Error bounds on the dipole moment μ_z of CBr₂

CBr₂ lies in the yz plane, with z pointing from C along the bisector of its two equal bonds. It has C–Br = 1.90 Å and ∠BrCBr = 111°. Ĥ is the Coulomb Hamiltonian of 10 electrons (66 more are frozen) in 7 orbitals: 14a₁² 5b₁² 5a₂² 13b₂² 15a₁² of Hartree–Fock (RHF) in cc-pVDZ, and the span of their 2 most occupied MP2 natural virtuals. Its rounded integrals define a finite-basis problem, not the continuum one. Energies are in mEh, with totals counted from E(RHF) = −5182.520 Eh. The Fock levels are 14a₁ −527 (69% on Br), 5b₁ −495 (85% on Br), 5a₂ −437 (100% on Br), 13b₂ −422 (99% on Br), 15a₁ −382 (55% on Br), 6b₁ 78 (82% on C) and 16a₁ 292. Percentages are uncertified weights of orbitals on sets of like atoms and, below, of vectors in excitations i → a of the RHF determinant (only the largest are listed).

ψ is the lowest of 59 ¹A₁ states (in C₂v), and A is the dipole moment μ_z, Σqz over all charges q, about the centre of nuclear charge (in D). Operators are projected on these states. Enclose ⟨A⟩ in ψ from the means E, a and standard deviations σ, Δ of Ĥ, A in trial states φ: the normalized Møller–Plesset wavefunctions through a given order. A sharp floor under the second level may be used. Bounds are rounded outwards. Widths are taken from the printed bounds; other table entries, intermediate steps and diagnostics use unrounded values.

As an exception, ratios quoted in the text come from the printed numbers. Bounds on sin θ and the margin after ± are rounded up, and the worst-case cos θ down.

The one-electron matrix of A has the rounded eigenvalues −0.62, −0.58, −0.3, −0.14, 0.35, 3.92, 5.26, and the frozen electrons add −7.04. Filling the unrounded ones from either end with 5 pairs gives A₋ = −9.7 ≤ A ≤ A₊ = 11.2. Shell by shell, RHF gives −7.042 (frozen electrons) + 2×1.744 (14a₁) + 2×0.383 (5b₁) − 2×0.304 (5a₂) − 2×0.138 (13b₂) + 2×2.338 (15a₁) ≈ 1.00. The determinant's Δ² = 2×1.88² (5b₁ → 6b₁) + 2×1.59² (14a₁ → 16a₁) + 2×1.13² (15a₁ → 16a₁) ≈ 3.83², and its σ² = 144² is 23% 5b₁ 15a₁ → 6b₁ 16a₁, 16% 14a₁ 5b₁ → 6b₁ 16a₁ and 14% 5b₁² → 6b₁². The second ¹A₁ level (69% 5b₁ → 6b₁), rounded down, is β = 286. A verified Cholesky factorization of Ĥ − β plus a rank-one term proves that only ψ lies below it (this step needs the whole matrix, and is not timed below).

Write ψ = φ cos θ + χ sin θ, with χ ⊥ φ. Any admixture of levels above β adds to the spread of φ's energy, so (Temple, Eckart) tan θ ≤ σ/(β − E), which for order 1 is 45.67/(286 + 19.6): at worst, sin θ = 0.1479 and cos θ = 0.9890. If B ⪰ 0 has mean b in φ, Cauchy–Schwarz gives ⟨B⟩ ≥ ⟨ψ|B|φ⟩²/b ≥ (b cos θ − Δ sin θ)²/b for a positive bracket (Weinhold). Here a = 1.00 and Δ = 3.443. For B = A + 9.7 the bracket is 10.70×0.9890 − 3.443×0.1479 = 10.07, so ⟨A⟩ ≥ −9.7 + 10.07²/10.70 ≈ −0.3. For B = 11.2 − A the bracket is 10.20×0.9890 − 3.443×0.1479 = 9.58, so ⟨A⟩ ≤ 11.2 − 9.58²/10.20 ≈ 2.3. Without Δ, the bound a ± (A₊ − A₋) sin θ = 1.00 ± 3.09 is 2.4 times as wide.

The same steps for each trial state, with the milliseconds taken to find it, give:
φ | dimension | ms | E | σ | a | Δ | sin θ ≤ | lower | upper
RHF | 1 | <0.1 | 0.0 | 144 | 1.00 | 3.83 | 0.450 | −4.0 | 5.9
order 1 | 22 | <0.1 | −19.6 | 45.7 | 1.00 | 3.44 | 0.148 | −0.3 | 2.3
order 2 | 59 | <0.1 | −22.0 | 20.3 | 1.06 | 3.42 | 0.0659 | 0.57 | 1.56
order 3 | 59 | <0.1 | −22.6 | 10.4 | 1.08 | 3.42 | 0.0338 | 0.84 | 1.33
order 4 | 59 | 0.1 | −22.8 | 5.57 | 1.09 | 3.43 | 0.0181 | 0.96 | 1.23
order 6 | 59 | 0.1 | −22.9 | 1.69 | 1.104 | 3.43 | 0.00549 | 1.065 | 1.142
order 8 | 59 | 0.2 | −22.9 | 0.540 | 1.107 | 3.43 | 0.00175 | 1.094 | 1.119

The RHF value, 1.0048, is first excluded by order 6, and order 8 proves that correlation in this space raises ⟨A⟩ by 0.089 to 0.115 D. ⟨A⟩ is positive, as order 2 is the first to prove. The width at order 8 is 25% of 0.102, the distance from RHF's 1.005 to the uncertified true 1.107.

Diagonalization (uncertified) gives E₀ = −22.86 and ⟨A⟩ = 1.1074, and locates the slack. For some of the trial states, the table compares the bound on sin θ that an exact E₀ would allow with the true value, and then shows what the error χ is made of and how much it changes ⟨A⟩:
φ | E − E₀ | Eckart's √((E − E₀)/(β − E₀)) | true sin θ | χ | cosine of χ and (A − a)φ | linear term, sin 2θ ⟨χ, Aφ⟩ | ⟨A⟩ − a
order 1 | 3.3 | 0.11 | 0.084 | 47% doubles | 0.20 | 0.11 | 0.11
order 2 | 0.82 | 0.052 | 0.045 | 47% singles | 0.15 | 0.045 | 0.044
order 3 | 0.23 | 0.028 | 0.025 | 48% doubles | 0.15 | 0.025 | 0.025
order 4 | 0.068 | 0.015 | 0.013 | 55% doubles | 0.15 | 0.014 | 0.014
order 6 | 0.0063 | 0.0046 | 0.0040 | 70% doubles | 0.12 | 0.0034 | 0.0034

At order 2, the bound on sin θ is 1.5 times the truth: it allows for an error only 309 above E₀, while the root-mean-square excitation is 449.

With order 8's sin θ ≤ 0.00175, other observables are bounded too:
observable | range | RHF | a | Δ | lower | upper
number of promoted electrons, the total occupation of the orbitals that RHF leaves empty | [0, 4] | 0 | 0.0574 | 0.333 | 0.0562 | 0.0586
kinetic energy, ½Σp² over the 10 active electrons (in Eh) | [21.02, 28.35] | 23.251 | 23.147 | 1.48 | 23.141 | 23.153

Varying C–Br, with new orbitals, order 8 gives:
C–Br | β − E | σ | sin θ ≤ | range | a | Δ | lower | upper
1.70 Å | 288 | 0.829 | 0.00288 | [−8.7, 11.5] | 1.760 | 3.01 | 1.742 | 1.778
1.90 Å | 309 | 0.540 | 0.00175 | [−9.7, 11.2] | 1.107 | 3.43 | 1.094 | 1.119
2.20 Å | 251 | 0.482 | 0.00193 | [−9.3, 12.5] | −0.230 | 3.85 | −0.245 | −0.215

So ⟨A⟩ falls at each step from 1.70 Å to 2.20 Å, and it has opposite signs at 1.90 Å and 2.20 Å.